Temple's inequality for a quadratic-plus-sextic potential in two dimensions

(a) A particle in two dimensions has H = −∇² + V with V = r⁶/2 + r² (ħ²/2m = 1). E₀ is its lowest energy. Enclose E₀ from the mean and variance of H in simple states, with a proved bound on the next level.
(b) E₀ is its lowest energy with angular momentum ℓ = 1. The rest is as in (a).
(c) E₀ is its lowest energy with angular momentum ℓ = 2. The rest is as in (a).

Bounds are rounded outwards (lower ones down, upper ones up), and energy variances are rounded up. Gaps and percentages come from the rounded numbers as printed.

(a) The ground state has no node, so work among radial states. Here ∇²ψ = ψ″ + ψ′/r, with weight r.

Let E₁ be the next level in this sector. The harmonic potential V₀ = 4r² has levels eₙ = 2(4n + 2). Since
  V − V₀ + 23/8 = r⁶/2 − 3r² + 23/8 = (r² − 3/2)²(r²/2 + 15/16) + (9/16)(r² − 7/6)² ≥ 0
min–max gives E₁ ≥ 12 − 23/8 = 73/8.

If E₁ ≥ ρ, then (H − E₀)(H − ρ) ≥ 0, so a state of mean energy η < ρ and variance σ² gives Temple's bounds η − σ²/(ρ − η) ≤ E₀ ≤ η. Take ρ = 73/8.

For ψ = φ = e^(−r²), (H − 4)ψ = (r⁶/2 − 3r²)φ. Averaging over the normalized φ², ⟨rⁿ⁺²⟩/⟨rⁿ⟩ = (n + 2)/4, so ⟨r²⟩ = 1/2, ⟨r⁴⟩ = 1/2, ⟨r⁶⟩ = 3/4, ⟨r⁸⟩ = 3/2 and ⟨r¹²⟩ = 45/4. Then
  (ψ, (H − 4)ψ) = ⟨r⁶/2 − 3r²⟩ = 3/8 − 3/2 = −9/8
  ‖(H − 4)ψ‖² = ⟨r¹²/4 − 3r⁸ + 9r⁴⟩ = 45/16 − 9/2 + 9/2 = 45/16
so η = 4 − 9/8 = 23/8 and σ² = 45/16 − (9/8)² = 99/64. Thus E₀ ≥ 23/8 − (99/64)/(73/8 − 23/8) = 1051/400 > 2.627.

For ψ = (1 + r²)φ with φ = e^(−3r²/2), (H − 3)ψ = (r⁸/2 + r⁶/2 − 8r⁴ + 7r² − 1)φ. Averaging over the normalized φ², ⟨rⁿ⁺²⟩/⟨rⁿ⟩ = (n + 2)/6, so ⟨r²⟩ = 1/3, ⟨r⁴⟩ = 2/9, ⟨r⁶⟩ = 2/9, ⟨r⁸⟩ = 8/27, ⟨r¹⁰⟩ = 40/81, ⟨r¹²⟩ = 80/81, ⟨r¹⁴⟩ = 560/243 and ⟨r¹⁶⟩ = 4480/729. Then
  ‖ψ‖² = ⟨r⁴ + 2r² + 1⟩ = 2/9 + 2/3 + 1 = 17/9
  (ψ, (H − 3)ψ) = ⟨r¹⁰/2 + r⁸ − 15r⁶/2 − r⁴ + 6r² − 1⟩ = 20/81 + 8/27 − 5/3 − 2/9 + 2 − 1 = −28/81
  ‖(H − 3)ψ‖² = ⟨r¹⁶/4 + r¹⁴/2 − 31r¹²/4 − r¹⁰ + 70r⁸ − 113r⁶ + 65r⁴ − 14r² + 1⟩ = 1120/729 + 280/243 − 620/81 − 40/81 + 560/27 − 226/9 + 130/9 − 14/3 + 1 = 691/729
so η = 3 + (−28/81)/(17/9) = 431/153 and σ² = (691/729)/(17/9) − (28/153)² < 0.469. Thus E₀ ≥ 431/153 − 0.469/(73/8 − 431/153) > 2.742.

So 2.742 ≤ E₀ ≤ 2.817, a gap of 2.7% of the zero-point energy. Numerically (uncertified) E₀ ≈ 2.7937. On the same scale the lower bounds 2.627 and 2.742 miss it by 6.0% and 1.9%, and the upper bounds 2.875 and 2.817 by 2.9% and 0.83%. By Eckart's inequality the last state has a squared overlap of at least (ρ − η)/(ρ − E₀) ≥ (7721/1224)/(73/8 − 2.742) ≥ 0.988 with the true one.

(b) Writing ψ = re^(iθ)f(r) makes f a radial function in 4 dimensions, with ∇²f = f″ + 3f′/r and weight r³.

The harmonic potential V₀ = 4r² has levels eₙ = 2(4n + 4). Since
  V − V₀ + 23/8 = r⁶/2 − 3r² + 23/8 = (r² − 3/2)²(r²/2 + 15/16) + (9/16)(r² − 7/6)² ≥ 0
min–max gives E₁ ≥ 16 − 23/8 = 105/8.

Take ρ = 105/8.

For f = φ = e^(−5r²/4), (H − 10)f = (r⁶/2 − 21r²/4)φ. Averaging over the normalized φ², ⟨rⁿ⁺²⟩/⟨rⁿ⟩ = (n + 4)/5, so ⟨r²⟩ = 4/5, ⟨r⁴⟩ = 24/25, ⟨r⁶⟩ = 192/125, ⟨r⁸⟩ = 384/125 and ⟨r¹²⟩ = 64512/3125. Then
  (f, (H − 10)f) = ⟨r⁶/2 − 21r²/4⟩ = 96/125 − 21/5 = −429/125
  ‖(H − 10)f‖² = ⟨r¹²/4 − 21r⁸/4 + 441r⁴/16⟩ = 16128/3125 − 2016/125 + 1323/50 = 96831/6250
so η = 10 − 429/125 = 821/125 and σ² = 96831/6250 − (429/125)² < 3.72. Thus E₀ ≥ 821/125 − 3.72/(105/8 − 821/125) > 6.000.

For f = (1 + r²)φ with φ = e^(−3r²/2), (H − 6)f = (r⁸/2 + r⁶/2 − 8r⁴ + 10r² − 2)φ. Averaging over the normalized φ², ⟨rⁿ⁺²⟩/⟨rⁿ⟩ = (n + 4)/6, so ⟨r²⟩ = 2/3, ⟨r⁴⟩ = 2/3, ⟨r⁶⟩ = 8/9, ⟨r⁸⟩ = 40/27, ⟨r¹⁰⟩ = 80/27, ⟨r¹²⟩ = 560/81, ⟨r¹⁴⟩ = 4480/243 and ⟨r¹⁶⟩ = 4480/81. Then
  ‖f‖² = ⟨r⁴ + 2r² + 1⟩ = 2/3 + 4/3 + 1 = 3
  (f, (H − 6)f) = ⟨r¹⁰/2 + r⁸ − 15r⁶/2 + 2r⁴ + 8r² − 2⟩ = 40/27 + 40/27 − 20/3 + 4/3 + 16/3 − 2 = 26/27
  ‖(H − 6)f‖² = ⟨r¹⁶/4 + r¹⁴/2 − 31r¹²/4 + 2r¹⁰ + 72r⁸ − 162r⁶ + 132r⁴ − 40r² + 4⟩ = 1120/81 + 2240/243 − 4340/81 + 160/27 + 320/3 − 144 + 88 − 80/3 + 4 = 824/243
so η = 6 + (26/27)/3 = 512/81 and σ² = (824/243)/3 − (26/81)² = 6740/6561. Thus E₀ ≥ 512/81 − (6740/6561)/(105/8 − 512/81) > 6.170.

So 6.170 ≤ E₀ ≤ 6.321, a gap of 2.4% of the height above the bottom of the well. Numerically (uncertified) E₀ ≈ 6.2978. On the same scale the lower bounds 6.000 and 6.170 miss it by 4.7% and 2.0%, and the upper bounds 6.568 and 6.321 by 4.3% and 0.37%. By Eckart's inequality the last state has a squared overlap of at least (ρ − η)/(ρ − E₀) ≥ (4409/648)/(105/8 − 6.17) ≥ 0.978 with the true one.

(c) Writing ψ = r²e^(2iθ)f(r) makes f a radial function in 6 dimensions, with ∇²f = f″ + 5f′/r and weight r⁵.

The harmonic potential V₀ = 25r²/4 has levels eₙ = (5/2)(4n + 6). Since
  V − V₀ + 53/8 = r⁶/2 − 21r²/4 + 53/8 = (r² − 2)²(r²/2 + 7/8) + (9/8)(r² − 5/3)² ≥ 0
min–max gives E₁ ≥ 25 − 53/8 = 147/8.

Take ρ = 147/8.

For f = φ = e^(−5r²/4), (H − 15)f = (r⁶/2 − 21r²/4)φ. Averaging over the normalized φ², ⟨rⁿ⁺²⟩/⟨rⁿ⟩ = (n + 6)/5, so ⟨r²⟩ = 6/5, ⟨r⁴⟩ = 48/25, ⟨r⁶⟩ = 96/25, ⟨r⁸⟩ = 1152/125 and ⟨r¹²⟩ = 258048/3125. Then
  (f, (H − 15)f) = ⟨r⁶/2 − 21r²/4⟩ = 48/25 − 63/10 = −219/50
  ‖(H − 15)f‖² = ⟨r¹²/4 − 21r⁸/4 + 441r⁴/16⟩ = 64512/3125 − 6048/125 + 1323/25 = 78687/3125
so η = 15 − 219/50 = 531/50 and σ² = 78687/3125 − (219/50)² < 6. Thus E₀ ≥ 531/50 − 6/(147/8 − 531/50) > 9.84.

So 9.84 ≤ E₀ ≤ 10.62, a gap of 7.5% of the height above the bottom of the well. Numerically (uncertified) E₀ ≈ 10.416. On the same scale the lower bound misses it by 5.5%, and the upper by 2.0%. By Eckart's inequality this state has a squared overlap of at least (ρ − η)/(ρ − E₀) ≥ (1551/200)/(147/8 − 9.84) ≥ 0.908 with the true one.